Frustration among eight commuting Pauli strings on four qubits

Each site has a spin ½ with Pauli matrices X, Y, Z, and a string is a product of these. Using the relations among its commuting terms, find the lowest eigenvalue E₀ of
  (a) H = −X₁Y₂ − Z₃X₄ − Z₁Z₂Z₃ − Y₁X₂X₄ + 2X₁Y₃Z₄ + 2X₁X₃Y₄ + 2Y₂X₃Y₄ + 2Z₁X₂Y₃Y₄
  (b) H = −2X₁Y₂ + 3X₃Z₄ − 3Y₁Z₂X₃ − 2Z₁X₂Z₄ + 2Y₁Z₂Z₄ + 5X₁Y₃X₄ − 2Y₂Z₃Y₄ − 5Z₁Z₂Z₃X₄
  (c) H = Y₁X₂ + Z₃Z₄ − Z₁Y₂Z₃ − X₁Z₂Z₄ − Y₁X₃Y₄ − X₂X₃Y₄ + X₂Y₃X₄ + Z₁Z₂X₃X₄
  (d) H = −Y₁Y₂ + Z₃X₄ − X₁X₂Z₃ + Z₁Z₂X₄ − Y₂Y₃Y₄ + Y₂X₃Z₄ − Z₁X₂Y₃Z₄ + Z₁X₂X₃Y₄

(a) Give each string the sign that H favours: g₁ = X₁Y₂, g₂ = Z₃X₄, g₃ = Z₁Z₂Z₃, g₄ = Y₁X₂X₄, g₅ = −X₁Y₃Z₄, g₆ = −X₁X₃Y₄, g₇ = −Y₂X₃Y₄, g₈ = −Z₁X₂Y₃Y₄. With the projectors uₖ = (1 − gₖ)/2,
  H = −12 + 2u₁ + 2u₂ + 2u₃ + 2u₄ + 4u₅ + 4u₆ + 4u₇ + 4u₈.

Where a product is −1, at least one factor is −1. Among the frustrated products are
  g₂g₅g₆ = (X₁X₃Y₄)(−X₁X₃Y₄) = −1, so u₂ + u₅ + u₆ ≥ 1
  g₄g₅g₈ = (Z₁X₂Y₃Y₄)(−Z₁X₂Y₃Y₄) = −1, so u₄ + u₅ + u₈ ≥ 1
With weights 2 and 2 they add up to 2u₂ + 2u₄ + 4u₅ + 2u₆ + 2u₈ ≥ 4. No coefficient exceeds H's, so E₀ ≥ −12 + 4 = −8.

The strings g₁, g₂, g₃ and g₅ are independent, so some state has g₁ = g₂ = g₃ = 1, g₅ = −1. In it
  g₄ = g₁g₂g₃ = 1
  g₆ = −g₂g₅ = 1
  g₇ = −g₁g₂g₅ = 1
  g₈ = −g₁g₂g₃g₅ = 1
It pays for g₅, and has energy −12 + 4 = −8. The bounds meet, so E₀ = −8.

(b) Let g₁ = X₁Y₂, g₂ = −X₃Z₄, g₃ = Y₁Z₂X₃, g₄ = Z₁X₂Z₄, g₅ = −Y₁Z₂Z₄, g₆ = −X₁Y₃X₄, g₇ = Y₂Z₃Y₄, g₈ = Z₁Z₂Z₃X₄. Then
  H = −24 + 4u₁ + 6u₂ + 6u₃ + 4u₄ + 4u₅ + 10u₆ + 4u₇ + 10u₈.

Among the frustrated products are
  g₃g₆g₈ = (−Z₁Z₂Z₃X₄)(Z₁Z₂Z₃X₄) = −1, so u₃ + u₆ + u₈ ≥ 1
  g₂g₅g₆g₈ = (Y₁Z₂X₃)(−X₁Y₃X₄)(Z₁Z₂Z₃X₄) = (−Z₁Z₂Z₃X₄)(Z₁Z₂Z₃X₄) = −1, so u₂ + u₅ + u₆ + u₈ ≥ 1
With weights 6 and 4 they add up to 4u₂ + 6u₃ + 4u₅ + 10u₆ + 10u₈ ≥ 10, so E₀ ≥ −24 + 10 = −14.

The strings g₁, g₂, g₃ and g₆ are independent, so some state has g₁ = g₂ = g₃ = 1, g₆ = −1. In it
  g₄ = g₁g₂g₃ = 1
  g₅ = g₂g₃ = 1
  g₇ = −g₁g₂g₆ = 1
  g₈ = −g₃g₆ = 1
It pays for g₆, and has energy −24 + 10 = −14. The bounds meet, so E₀ = −14.

(c) Let g₁ = −Y₁X₂, g₂ = −Z₃Z₄, g₃ = Z₁Y₂Z₃, g₄ = X₁Z₂Z₄, g₅ = Y₁X₃Y₄, g₆ = X₂X₃Y₄, g₇ = −X₂Y₃X₄, g₈ = −Z₁Z₂X₃X₄. Then
  H = −8 + 2u₁ + 2u₂ + 2u₃ + 2u₄ + 2u₅ + 2u₆ + 2u₇ + 2u₈.

Among the frustrated products are
  g₁g₅g₆ = (−X₂X₃Y₄)(X₂X₃Y₄) = −1, so u₁ + u₅ + u₆ ≥ 1
  g₃g₇g₈ = (Z₁Z₂X₃X₄)(−Z₁Z₂X₃X₄) = −1, so u₃ + u₇ + u₈ ≥ 1
With weights 2 and 2 they add up to 2u₁ + 2u₃ + 2u₅ + 2u₆ + 2u₇ + 2u₈ ≥ 4, so E₀ ≥ −8 + 4 = −4.

The strings g₁, g₂, g₃ and g₅ are independent, so some state has g₁ = g₂ = 1, g₃ = g₅ = −1. In it
  g₄ = −g₁g₂g₃ = 1
  g₆ = −g₁g₅ = 1
  g₇ = −g₁g₂g₅ = 1
  g₈ = g₁g₂g₃g₅ = 1
It pays for g₃ and g₅, and has energy −8 + 2 + 2 = −4. The bounds meet, so E₀ = −4.

(d) Let g₁ = Y₁Y₂, g₂ = −Z₃X₄, g₃ = X₁X₂Z₃, g₄ = −Z₁Z₂X₄, g₅ = Y₂Y₃Y₄, g₆ = −Y₂X₃Z₄, g₇ = Z₁X₂Y₃Z₄, g₈ = −Z₁X₂X₃Y₄. Then
  H = −8 + 2u₁ + 2u₂ + 2u₃ + 2u₄ + 2u₅ + 2u₆ + 2u₇ + 2u₈.

Among the frustrated products are
  g₂g₇g₈ = (Z₁X₂X₃Y₄)(−Z₁X₂X₃Y₄) = −1, so u₂ + u₇ + u₈ ≥ 1
  g₄g₅g₇ = (−Z₁X₂Y₃Z₄)(Z₁X₂Y₃Z₄) = −1, so u₄ + u₅ + u₇ ≥ 1
  g₁g₂g₃g₄ = (−Y₁Y₂Z₃X₄)(X₁X₂Z₃)(−Z₁Z₂X₄) = (Z₁Z₂X₄)(−Z₁Z₂X₄) = −1, so u₁ + u₂ + u₃ + u₄ ≥ 1
  g₁g₃g₅g₈ = (−Z₁Z₂Z₃)(Y₂Y₃Y₄)(−Z₁X₂X₃Y₄) = (Z₁X₂X₃Y₄)(−Z₁X₂X₃Y₄) = −1, so u₁ + u₃ + u₅ + u₈ ≥ 1
With weights 1, 1, 1 and 1 they add up to 2u₁ + 2u₂ + 2u₃ + 2u₄ + 2u₅ + 2u₇ + 2u₈ ≥ 4, so E₀ ≥ −8 + 4 = −4.

The strings g₁, g₂, g₃ and g₅ are independent, so some state has g₁ = g₂ = g₃ = g₅ = 1. In it
  g₄ = −g₁g₂g₃ = −1
  g₆ = g₂g₅ = 1
  g₇ = g₁g₂g₃g₅ = 1
  g₈ = −g₁g₃g₅ = −1
It pays for g₄ and g₈, and has energy −8 + 2 + 2 = −4. The bounds meet, so E₀ = −4.